Ground-state energy of soft matter in 5 dimensions with the dome-shaped repulsion max(0, 1 − (r/1.8)²)³

Identical classical particles lie in 5 dimensions at mean density 1, with the pair energy v(r) = max(0, 1 − (r/1.8)²)³. They may coincide. Bound e₀, the infimum of the energy per particle e over all periodic configurations, with any cell and any number of particles in it.

Bounds are rounded outwards (lower ones down, upper ones up). Unless stated otherwise, gaps come from the printed bounds.

Poisson summation gives, for any smooth and rapidly falling radial h,
e = [ĥ(0) − h(0)]/2 + ½ Σ n (v − h)(r) + ½ Σ m ĥ(k),
where n is the mean number of partners at distance r, m ≥ 0 is the Bragg intensity at |k| > 0 (1 for each reciprocal vector of a lattice), and transforms use exp(−2πik·x). The first term is Cohn and Kumar's bound if h ≤ v and ĥ ≥ 0. Numerically v̂(0) = 6.889, and v̂ dips to −0.047 at k = 0.93, so h = v isn't allowed. The D₅* crystal has its first Bragg shell at 1.231, and putting that at the dip would take (1.231/0.93)⁵ = 4.1 particles per site.

The best trial crystal from a wider scan, and four of its rivals, with each pair on a site costing v(0) = 1. Both v and e use the unrounded r, and e covers all shells, with the tail bounded.
crystal | per site | first three r (n) on other sites | v(r) | e, at most
D₅ | 4 | 1.625 (160), 2.297 (360), 2.814 (960) | 0.00638, 0, 0 | 2.011
D₅* | 4 | 1.516 (40), 1.695 (128), 2.144 (160) | 0.0246, 0.00147, 0 | 2.087
D₅ | 5 | 1.699 (200), 2.402 (450), 2.942 (1200) | 0.00131, 0, 0 | 2.132
A₅⁺³ | 4 | 1.587 (120), 1.943 (120), 2.509 (528) | 0.0111, 0, 0 | 2.166
D₅* | 3 | 1.431 (30), 1.6 (96), 2.024 (120) | 0.0498, 0.00926, 0 | 2.193

A certificate of degree 3. With x = 0.6πr² and y = πk²/0.6, the transform takes x, x², x³ times e⁻ˣ to 2.5 − y, 8.75 − 7y + y², 39.375 − 47.25y + 13.5y² − y³ times 0.6^(−5/2) e⁻ʸ. So
h = (0.9983 + 0.1028x + 0.1445x² − 0.03457x³) e⁻ˣ has
ĥ = 0.6^(−5/2) (1.15848125 + 0.5191325y − 0.322195y² + 0.03457y³) e⁻ʸ.
Interval arithmetic proves h ≤ v and ĥ ≥ 0. It's nearly tight at r = 0 (v = 1.000, h = 0.9983), r = 1.67 (v = 0.002699, h = 0.002656) and k = 1 (ĥ = 0.00011). With ĥ(0) = 4.1544 it gives e₀ ≥ 1.57.

Higher degrees, verified in the same way, with the best of five widths. Gaps are relative to the correlation energy, 1.434, by which the upper bound undercuts the 3.445 of uncorrelated particles. The shells (uncertified) are the first with a weight over 0.001 in the relaxed optimum, the cheapest n, m ≥ 0 that obey Poisson's formula to that degree. No configuration need have them.
degree | x/πr² | r (n) | k (m) | lower bound | gap | seconds (for that width)
3 | 0.6 | 0 (2.63), 1.674 (216) | 0.999 (59.6) | 1.587 | 30% | 0.04
7 | 0.6 | 0 (2.87), 1.659 (194), 2.581 (1055) | 0.965 (50), 1.501 (272) | 1.765 | 17% | 0.07
15 | 0.6 | 0 (2.89), 1.655 (189), 2.517 (785) | 0.961 (48.6), 1.462 (202) | 1.793 | 15% | 0.1
27 | 0.6 | 0 (2.89), 1.655 (189), 2.513 (769) | 0.961 (48.6), 1.459 (198) | 1.794 | 15% | 0.2
Degree 41 gave no better verified bound. So 1.794 ≤ e₀ ≤ 2.011.

The gap, from unrounded values, shell by shell in the best trial state:
shell | n or m | share of gap
r = 0 | 3 | under 0.1%
r = 1.625 | 160 | 7.5%
r = 2.297 | 360 | 23.0%
k = 0.871 | 10 | 32.3%
k = 0.973 | 32 | 0.9%
k = 1.231 | 40 | 29.0%
Farther shells supply 7.3%.

The last h also proves e₀ ≥ 2.294ρ − 0.5 at every density ρ. If no two particles are closer than r₀, h ≤ v is only needed beyond it, and degree 41 gives e ≥ 1.831 for r₀ = 0.2, e ≥ 1.882 for r₀ = 0.3 and e ≥ 2.113 for r₀ = 0.5. So no configuration that keeps all particles 0.5 apart can reach e₀.